A ladder of bounds on the lowest ¹Σ⁺, ³Σ⁺ and ³Π levels of BeHeH⁵⁺ (line, R = 1 bohr)

Two electrons move in the continuum around fixed nuclei: He, Be and H lie on a line in that order, with spacing R, where R = 1. In atomic units Ĥ = h₁ + h₂ + 1/r₁₂, with h = −∇²/2 − 2/r_He − 4/r_Be − 1/r_H. Energies omit the nuclear repulsion, 4/1 + 8/1 + 2/2 = 13. The point group is C∞v, of whose rotations about the z axis only multiples of 45° are used to sort the states. In each of the sectors ¹Σ⁺ (totally symmetric), ³Σ⁺ and ³Π (transforming like x), the levels are E₀ ≤ E₁ ≤ …, with each multiplet counted once. Enclose E₀.

Bounds are rounded outwards (lower ones and ρ down, upper ones up). Percentage gaps come from the printed numbers.

The simplest bound unites the centres. With the hydrogen-like g_A = −∇²/2 − 7/r_A, h = (2/7)g_He + (4/7)g_Be + (1/7)g_H, so dropping the repulsion and filling each g's shells gives at least −49 for singlets (1s²) and −30.625 for triplets (1s 2s). The states of h below −1.98 are counted by the eigenvalues above 1 of its Birman–Schwinger kernel. Expanding that in 1518 Sturmians, with a bound on the rest, shows that eigenvalue number 15 is at most 0.941, so there are only 14: 6×σ + 3×π + δ. Gaussian orbitals |i⟩ approximate those, and 4×σ + 2×π more, marked °, allow for correlation. Bounds on their residuals prove h ≥ Σ eᵢ|i⟩⟨i| − 1.98(1 − P), where P projects on all 22. These are the main ones used below, with their radius about the centre of charge, their mean inverse distance from each kind of centre (which shows where they sit) and their e:

orbital | √⟨r²⟩ | ⟨1/r_He⟩ | ⟨1/r_Be⟩ | ⟨1/r_H⟩ | e
1σ | 0.453 | 1.04 | 3.98 | 0.99 | −11.025
2σ | 0.987 | 2.24 | 1.23 | 0.66 | −5.995
3σ | 1.30 | 0.66 | 1.25 | 1.52 | −4.406
1π | 1.10 | 0.86 | 1.19 | 0.75 | −4.318
4σ | 1.5 | 0.92 | 0.85 | 0.79 | −3.076
2π | 1.7 | 0.75 | 0.72 | 0.66 | −2.665
5σ | 2.1 | 0.83 | 0.68 | 0.47 | −2.596
3π | 2.4 | 0.50 | 0.62 | 0.49 | −2.191
4π° | 1.5 | 1.18 | 1.09 | 0.69 | −0.914

¹Σ⁺ has 10·11/2 (σ⊗σ) + 5·6/2 (π⊗π) + 1·2/2 (δ⊗δ) = 71 configurations. ³Σ⁺ has 10·9/2 (σ⊗σ) + 5·4/2 (π⊗π) = 55 configurations. ³Π has 10·5 (σ⊗π) + 5·1 (π⊗δ) = 55 configurations. Without repulsion a configuration has its bare energy, the sum of its e. A state with an electron outside P is only known to lie above −11.025 − 1.98 = −13.005, a ceiling on every bound from these orbitals. Bazley's projection restores part of the repulsion: by Cauchy–Schwarz, 1/r₁₂ is at least the operator that is (Q r₁₂ Q)⁻¹ on a set Q of configurations and 0 elsewhere, so that replacement lowers every level.

Alone in Q, a configuration is lifted by 1/⟨r₁₂⟩, which is less than its true ⟨1/r₁₂⟩, while the others stay at their bare energies. The lowest few are:

sector | configuration | bare | ⟨r₁₂⟩ | bare + 1/⟨r₁₂⟩ | ⟨1/r₁₂⟩
¹Σ⁺ | (1σ)² | −11.025 − 11.025 = −22.050 | 0.5515 | −20.24 | 2.48
¹Σ⁺ | 1σ 2σ | −11.025 − 5.995 = −17.020 | 1.024 | −16.04 | 1.27
¹Σ⁺ | 1σ 3σ | −11.025 − 4.406 = −15.431 | 1.196 | −14.59 | 1.18
¹Σ⁺ | 1σ 4σ | −11.025 − 3.076 = −14.101 | 1.467 | −13.42 | 0.842
³Σ⁺ | 1σ 2σ | −11.025 − 5.995 = −17.020 | 1.123 | −16.13 | 1.02
³Σ⁺ | 1σ 3σ | −11.025 − 4.406 = −15.431 | 1.241 | −14.63 | 0.939
³Σ⁺ | 1σ 4σ | −11.025 − 3.076 = −14.101 | 1.476 | −13.42 | 0.791
³Σ⁺ | 1σ 5σ | −11.025 − 2.596 = −13.621 | 2.056 | −13.13 | 0.606
³Π | 1σ 1π | −11.025 − 4.318 = −15.343 | 1.136 | −14.46 | 1.04
³Π | 1σ 2π | −11.025 − 2.665 = −13.690 | 1.658 | −13.09 | 0.704
³Π | 1σ 3π | −11.025 − 2.191 = −13.216 | 2.249 | −12.77 | 0.570
³Π | 1σ 4π° | −11.025 − 0.914 = −11.939 | 1.348 | −11.20 | 1.01

With Q made of all configurations of the lowest orbitals (15 s in all), each sector's first two levels are bounded as follows:

orbitals | size of Q in ¹Σ⁺ | E₀ ≥ | E₁ ≥ | size of Q in ³Σ⁺ | E₀ ≥ | E₁ ≥ | size of Q in ³Π | E₀ ≥ | E₁ ≥
1 | 1 | −20.237 | −17.020 | 0 | −17.020 | −15.431 | 0 | −15.343 | −13.690
2 | 3 | −20.207 | −16.009 | 1 | −16.130 | −15.431 | 0 | −15.343 | −13.690
3 | 6 | −20.153 | −16.008 | 3 | −16.117 | −14.620 | 0 | −15.343 | −13.690
5 | 7 | −20.146 | −16.007 | 3 | −16.117 | −14.620 | 3 | −14.456 | −13.690
8 | 13 | −20.141 | −15.999 | 7 | −16.115 | −14.619 | 8 | −14.450 | −13.216
14 | 28 | −20.117 | −15.963 | 18 | −16.091 | −14.593 | 21 | −14.420 | −13.082
18 | 47 | −20.097 | −15.921 | 34 | −16.069 | −14.582 | 36 | −14.416 | −13.045
22 | 71 | −19.927 | −15.865 | 55 | −16.041 | −14.541 | 55 | −14.369 | −13.041

For a normalized ψ of K symmetrized correlated Gaussians, λ = ⟨Ĥ⟩ is an upper bound and r = (Ĥ − λ)ψ is the residual. If λ < ρ ≤ E₁, then (Ĥ − E₀)(Ĥ − ρ) ≥ 0, which gives Temple's E₀ ≥ λ − ‖r‖²/(ρ − λ). Even with half its kinetic energy, h is certified to stay above −21. So with T the electrons' kinetic energy and any s > 0, Ĥ + c ≥ (T + s)/2 for c = 42 + s/2. Dividing the product by Ĥ + c discounts the residual's short wavelengths, and gives the weighted bound E₀ ≥ λ − μ(ρ + c)/(ρ − λ) for a certified μ ≥ 2⟨r|(T + s)⁻¹|r⟩. Both norms are rounded up far enough to cover the rounding of λ.

¹Σ⁺ has ρ = −15.865, s = 10 and c = 47:

K | λ | ‖r‖² | μ | Temple's bound | weighted bound | seconds
4 | −19.571 | 81.3 | 0.293 | −41.6 | −22.033 | 0.2
8 | −19.686 | 42.4 | 0.0685 | −30.8 | −20.245 | 0.4
16 | −19.717 | 27.3 | 0.0170 | −26.81 | −19.855 | 0.9
32 | −19.7233 | 11.5 | 0.00219 | −22.71 | −19.7410 | 2.1
64 | −19.72415 | 4.23 | 0.000239 | −20.83 | −19.72608 | 5.2
128 | −19.724234 | 1.63 | 1.74×10⁻⁵ | −20.147 | −19.724375 | 14
256 | −19.7242401 | 0.998 | 2.15×10⁻⁶ | −19.983 | −19.7242575 | 49

In the last row ρ − λ = 3.8592401, so the weighted bound subtracts 2.15×10⁻⁶·31.135/3.8592401 ≤ 0.0000174.

³Σ⁺ has ρ = −14.541, s = 10 and c = 47:

K | λ | ‖r‖² | μ | Temple's bound | weighted bound | seconds
4 | −15.790 | 60.6 | 0.284 | −64.4 | −23.171 | 0.2
8 | −15.938 | 43.5 | 0.136 | −47.1 | −19.098 | 0.4
16 | −16.006 | 21.9 | 0.0331 | −31.0 | −16.740 | 1
32 | −16.020 | 14.6 | 0.00641 | −25.90 | −16.161 | 2.0
64 | −16.0232 | 5.41 | 0.000728 | −19.68 | −16.0392 | 4.6
128 | −16.02347 | 1.95 | 5.66×10⁻⁵ | −17.34 | −16.02471 | 15
256 | −16.023490 | 0.960 | 9.12×10⁻⁶ | −16.672 | −16.023690 | 52

In the last row ρ − λ = 1.482490, so the weighted bound subtracts 9.12×10⁻⁶·32.459/1.482490 ≤ 0.000200.

³Π has ρ = −13.041, s = 10 and c = 47 (its Gaussians also reach ³Φ, which Bazley's bound puts above −13.005):

K | λ | ‖r‖² | μ | Temple's bound | weighted bound | seconds
4 | −14.228 | 50.8 | 0.180 | −57.1 | −19.378 | 0.3
8 | −14.312 | 31.3 | 0.0560 | −39.0 | −15.809 | 0.6
16 | −14.337 | 15.7 | 0.0150 | −26.5 | −14.731 | 1.2
32 | −14.3441 | 8.38 | 0.00233 | −20.78 | −14.4049 | 3.1
64 | −14.3450 | 4.04 | 0.000410 | −17.45 | −14.3557 | 7.9
128 | −14.34520 | 1.64 | 9.68×10⁻⁵ | −15.61 | −14.34773 | 23
256 | −14.345235 | 1.37 | 2.40×10⁻⁵ | −15.40 | −14.345860 | 81

In the last row ρ − λ = 1.304235, so the weighted bound subtracts 2.40×10⁻⁵·33.959/1.304235 ≤ 0.000625.

Here are the lower bounds together. In brackets is each one's gap to the best upper bound, relative to the ionization energy (the ion's ground energy, from a separate trial function, less this level's upper bound: −11.023 + 19.724 = 8.701 for ¹Σ⁺, −11.023 + 16.023 = 5.000 for ³Σ⁺, −11.023 + 14.345 = 3.322 for ³Π).

method | ¹Σ⁺ | ³Σ⁺ | ³Π
united centres | −49 (336%) | −30.625 (292%) | −30.625 (490%)
bare | −22.050 (27%) | −17.020 (20%) | −15.343 (30%)
Bazley, one configuration | −20.237 (5.9%) | −16.130 (2.1%) | −14.463 (3.5%)
Bazley, 22 orbitals | −19.927 (2.3%) | −16.041 (0.35%) | −14.369 (0.72%)
Temple | −19.983 (3.0%) | −16.672 (13%) | −15.40 (32%)
weighted | −19.7242575 (0.00020%) | −16.023690 (0.0040%) | −14.345860 (0.019%)
E₀ ∈ | [−19.7242575, −19.7242401] | [−16.023690, −16.023490] | [−14.345860, −14.345235]

³Σ⁺ − ¹Σ⁺ is in [3.7005501, 3.7007675], and the first row whose bound on ³Σ⁺ proves that order is "bare". ³Π − ¹Σ⁺ is in [5.3783801, 5.3790225], and the first row whose bound on ³Π proves that order is "bare". Adding 13 for the centres puts ¹Σ⁺ above −6.725, at least 6.872 above separated ground-state Be²⁺ + He²⁺ + H⁺ (at most −(4 − 5/16)² ≤ −13.597, by a screened 1s² trial function). Adding 13 for the centres puts ³Σ⁺ above −3.024, at least 6.976 above separated ground-state Be³⁺ + He⁺ + H⁺ (−8 − 2 = −10). The lowest triplet is ³Σ⁺, as the same methods give ³Π ≥ −14.345860 and at least −13.005 in every other sector. The last trial functions have these means, which are not bounds (Σ runs over the electrons, and equivalent centres are averaged):

state | kinetic energy | r₁₂ | 1/r₁₂ | Σ1/r_He | Σ1/r_Be | Σ1/r_H
¹Σ⁺ | 13.552 | 0.626 | 2.165 | 2.128 | 7.307 | 1.956
³Σ⁺ | 11.589 | 1.18 | 0.968 | 3.266 | 5.106 | 1.623
³Π | 10.103 | 1.25 | 0.946 | 1.869 | 4.991 | 1.693